The 6hσ level of NeH¹⁰⁺ at R = 4 bohr

An electron in ℝ³ has H = −½Δ − 10/r_A − 1/r_B in atomic units, with A and B fixed 4 apart. In ξ = (r_A+r_B)/4 and η = (r_B−r_A)/4, 6hσ has axial angular momentum m = 0, no node in ξ and 5 nodes in η. We enclose the 6hσ eigenvalue E.

Bounds are rounded outwards (lower ones down, upper ones up). Gaps and percentages come from the printed numbers, unless stated otherwise.

At R = 0 the level is the 6h state of charge 11, at −121/72. The levels 1sσ, 2pσ, … differ only in η nodes and never cross. At large R the first 5 go to A's n = 1 to 5, so 6hσ ends at −25/18 on A, with n = 6 and parabolic numbers n₁ = 0, n₂ = 5.

With E = −(1/8)p², 2r_Ar_B(H−E) splits into
X = −∂(ξ²−1)∂ + p²(ξ²−1) − 44ξ on ξ > 1 and Y = −∂(1−η²)∂ + p²(1−η²) − 36η on |η| < 1.
Let α be X's lowest eigenvalue, and β Y's sixth. Both grow with p, and they cancel at the p of 6hσ. So any p and λ with α ≥ λ ≥ −β prove E ≥ −(1/8)p², and the reverse inequalities prove the reverse.

For a lower bound take p = 4 and λ = −43, and put ν = 44/2p = 11/2 and x = 8(ξ−1). Expand in Laguerre functions, f = e^(−x/2) Σ cₖLₖ(x). X is the diagonal 16(k+1/2) − ν(ν−1) − 44, plus D†D with D = x d/dx + x/2 − 9/2. D†D is a sum of squares that link neighbouring k. Dropping the squares that reach k ≥ 3 can only lower X + 43. It leaves a diagonal tail ≥ 30.2 and this form, exact in the proof and rounded here:
−17.75c₀² − 1.75c₁² + 14.25c₂² + (4.5c₀ + c₁)² + (3.5c₁ + 2c₂)².
Gaussian elimination, here and below on the exact form, gives the pivots 2.50 (c₀), 3.40 (c₁), 3.84 (c₂). Each negative one counts an eigenvalue under λ, and with no negative pivot, α ≥ −43.

On series Σ (2l+1)uₗPₗ(η) of Legendre polynomials, Y − 43 has the form Σ [(2l+1)(l²+l−79)uₗ² + 36(l+1)(uₗ−uₗ₊₁)² + 16(l+1)(l+2)(uₗ−uₗ₊₂)²/(2l+3)]. Dropping the squares that reach l ≥ 11 leaves a tail ≥ 53 and this symmetric 11×11 band matrix:
l | diagonal | to l+1 | to l+2 | pivot
0 | −32.33 | −36 | −10.67 | −32.3
1 | −103.8 | −72 | −19.2 | −63.7
2 | −146.9 | −108 | −27.43 | −86.7
3 | −162.2 | −144 | −35.56 | −63.2
4 | −135.9 | −180 | −43.64 | 83.9
5 | −55.75 | −216 | −51.69 | −193
6 | 90.37 | −252 | −59.73 | 461
7 | 314.5 | −288 | −67.76 | 259
8 | 628.5 | −324 | −75.79 | 248
9 | 960.8 | −360 | – | 280
10 | 1087 | – | – | 225
With 5 negative pivots, β ≥ 43 and E ≥ −(1/8)(4)² ≥ −2.000.

For an upper bound keep every square, but set the coefficients with k ≥ 3 or l ≥ 11 to zero, which can only raise α and β. At p = 3.93, λ = −43.1 and ν = 2200/393, X + 43.1 gives
−18.78c₀² − 3.059c₁² + 12.66c₂² + (4.598c₀ + c₁)² + (3.598c₁ + 2c₂)² + (2.598c₂)²,
which is about −0.69 at (c₀, c₁, c₂) = (5, −3, 1), so α < −43.1. Y − 43.1 gives Σ [(2l+1)(l²+l−79.1)uₗ² + 36(l+1)(uₗ−uₗ₊₁)² + 15.4449(l+1)(l+2)(uₗ−uₗ₊₂)²/(2l+3)]:
l | diagonal | to l+1 | to l+2 | pivot
0 | −32.80 | −36 | −10.30 | −32.8
1 | −104.8 | −72 | −18.53 | −65.3
2 | −148.7 | −108 | −26.48 | −89.0
3 | −164.8 | −144 | −34.32 | −67.1
4 | −139.3 | −180 | −42.12 | 72.7
5 | −59.88 | −216 | −49.90 | −241
6 | 85.48 | −252 | −57.66 | 400
7 | 308.8 | −288 | −65.41 | 226
8 | 622.1 | −324 | −73.16 | 173
9 | 1037 | −360 | – | 21.3
10 | 1567 | – | – | −11950
With 6 negative pivots, β < 43.1 and E < −1.930.

Keeping N Laguerre and L Legendre terms, and tuning p, gives these bounds on E. The spreads are the distances between the two bounds on α, and on β, at the true p.
N | L | α spread | β spread | lower | upper | gap/(−E) | time
0 | 0 | – | – | −77.8 | none | – | 4 ms
2 | 7 | 5 | 13 | −3.72 | −1.43 | 117% | 7 ms
3 | 9 | 0.2 | 2 | −2.14 | −1.88 | 13% | 7 ms
3 | 11 | 0.2 | 0.2 | −1.978 | −1.947 | 1.6% | 7 ms
4 | 13 | 0.002 | 0.001 | −1.95230 | −1.95196 | 0.017% | 8 ms
5 | 15 | 3×10⁻⁶ | 4×10⁻⁶ | −1.95202369 | −1.95202299 | 3.6×10⁻⁵% | 7 ms
6 | 17 | 2×10⁻⁹ | 6×10⁻⁹ | −1.95202309748 | −1.95202309674 | 3.8×10⁻⁸% | 8 ms
The first row, with no squares, solves 2p + 22/p − 484/p² = 50. With long cuts but one whole group of squares omitted, the bound is −8.11 without 36(1−η) (315% too low), −3.78 without p²(1−η²) (94% too low) and −3.26 without D†D (67% too low).

Uncertified, the eigenfunctions of X and Y for 6hσ have ⟨ξ⟩ = 1.329, ⟨ξ²⟩ = 1.846, ⟨η⟩ = −0.328 and ⟨η²⟩ = 0.560. So ⟨1/r_A⟩ = (1/2)(1.329 − 0.328)/(1.846 − 0.560) = 0.389, ⟨1/r_B⟩ = (1/2)(1.329 + 0.328)/(1.846 − 0.560) = 0.644. Their unrounded values give ⟨−½Δ⟩ = 2.59 and, by the virial theorem, dE/dR = −0.16.

Stretching NeH¹⁰⁺ in 6hσ, cuts that reach a gap of 0.01% before rounding give:
R | p | N | L | E
2 | 1.9 | 6 | 11 | [−1.7212, −1.7211]
4 | 4.0 | 5 | 13 | [−1.9522, −1.9520]
6 | 6.1 | 4 | 15 | [−2.0516, −2.0514]
10 | 8.9 | 4 | 19 | [−1.5900, −1.5899]
15 | 13 | 3 | 23 | [−1.4848, −1.4847]
30 | 25 | 3 | 32 | [−1.4282, −1.4281]
At R = 6 the level is below both its limits, so neither −121/72 nor −25/18 bounds it from below.